A ring of 24 squares around 1/2 of a flux quantum

· A B C D E ·
F G H I J K L
M N O ○ P Q R
S T U V W X ·

A flux f = 1/2 threads the hole ○, and the lettered unit squares are field-free, with Neumann walls. Bound the lowest eigenvalue λ₁ of the continuum magnetic Laplacian.

Bounds, including those on the difference between two levels, are rounded outwards (lower ones down, upper ones up). Gaps and that difference come from the printed bounds.

For an upper bound, let ψ have constant modulus, and let its phase change only across the strips from the hole to the outside: V of length 1; CI of length 2; MNO and PQR of length 3. They add like resistors, to Σ1/length = 13/6, so λ₁ ≤ π²/(24×13/6) ≤ 0.190.

From below, split ψ into its means on the squares and a remainder, which costs at least π². That gives 1/λ₁ ≤ 1/a + 1/π², where a is the lowest level of the squares' graph Laplacian, with the phase π on UV. Less 0.0505, that matrix has these Gaussian pivots:

square | neighbours | diagonal | pivot
A | B G | 1.9495 | 1.950
B | A C H | 2.9495 | 2.437
C | B D I | 2.9495 | 2.539
D | C E J | 2.9495 | 2.556
E | D K | 1.9495 | 1.558
F | G M | 1.9495 | 1.950
G | A F H N | 3.9495 | 2.795
H | B G I O | 3.9495 | 2.900
I | C H J | 2.9495 | 1.948
J | D I K P | 3.9495 | 2.672
K | E J L Q | 3.9495 | 2.638
L | K R | 1.9495 | 1.570
M | F N S | 2.9495 | 2.313
N | G M O T | 3.9495 | 2.812
O | H N U | 2.9495 | 1.853
P | J Q W | 2.9495 | 2.428
Q | K P R X | 3.9495 | 2.822
R | L Q | 1.9495 | 0.692
S | M T | 1.9495 | 1.355
T | N S U | 2.9495 | 1.252
U | O T V | 2.9495 | 0.704
V | U W | 1.9495 | 0.529
W | P V X | 2.9495 | 1.574
X | Q W | 1.9495 | 0.0037

All 24 are positive, so a > 0.0505 and λ₁ ≥ 0.0502. On Crouzeix–Raviart triangles of diameter h:

h | edges | Liu's bound | linear Ritz | gap/Ritz | time
1 | 157 | 0.0544 | 0.0670 | 19% | 20 ms
1/2 | 602 | 0.0576 | 0.0628 | 8.3% | 50 ms
1/4 | 2356 | 0.0590 | 0.0611 | 3.4% | 80 ms
1/8 | 9320 | 0.05967 | 0.06047 | 1.3% | 0.4 s

Given Liu's bound on a higher level, Lehmann–Goerisch with quartic elements encloses two.

f | graph bound | given | λ₁ | λ₂ | strips' bound
1/16 | 0.00113 | λ₃ ≥ 0.558 | 0.001369 to 0.001370 | 0.2016 to 0.2018 | π²/3328 ≤ 0.00297
1/8 | 0.00454 | λ₃ ≥ 0.567 | 0.005436 to 0.005437 | 0.1938 to 0.1939 | π²/832 ≤ 0.0119
1/4 | 0.0175 | λ₃ ≥ 0.596 | 0.02104 to 0.02105 | 0.1666 to 0.1667 | π²/208 ≤ 0.0475
3/8 | 0.0367 | λ₃ ≥ 0.63 | 0.04388 to 0.04389 | 0.1334 to 0.1335 | 9π²/832 ≤ 0.107
7/16 | 0.0459 | λ₃ ≥ 0.644 | 0.05490 to 0.05491 | 0.1194 to 0.1195 | 49π²/3328 ≤ 0.146
1/2 | 0.0502 | λ₃ ≥ 0.649 | 0.06005 to 0.06007 | 0.1132 to 0.1133 | π²/52 ≤ 0.190

At f = 1/2 they avoid crossing by 0.0531 to 0.0533, and the lower quartic state has these probabilities, in percent and uncertified:

  · 5.9 5.7 5.5 5.3 5.1   ·
5.6 5.4 5.1 5.0 4.5 4.5 4.6
5.2 4.6 3.6   ○ 2.7 3.4 4.1
4.8 3.8 1.9 0.2 1.1 2.4   ·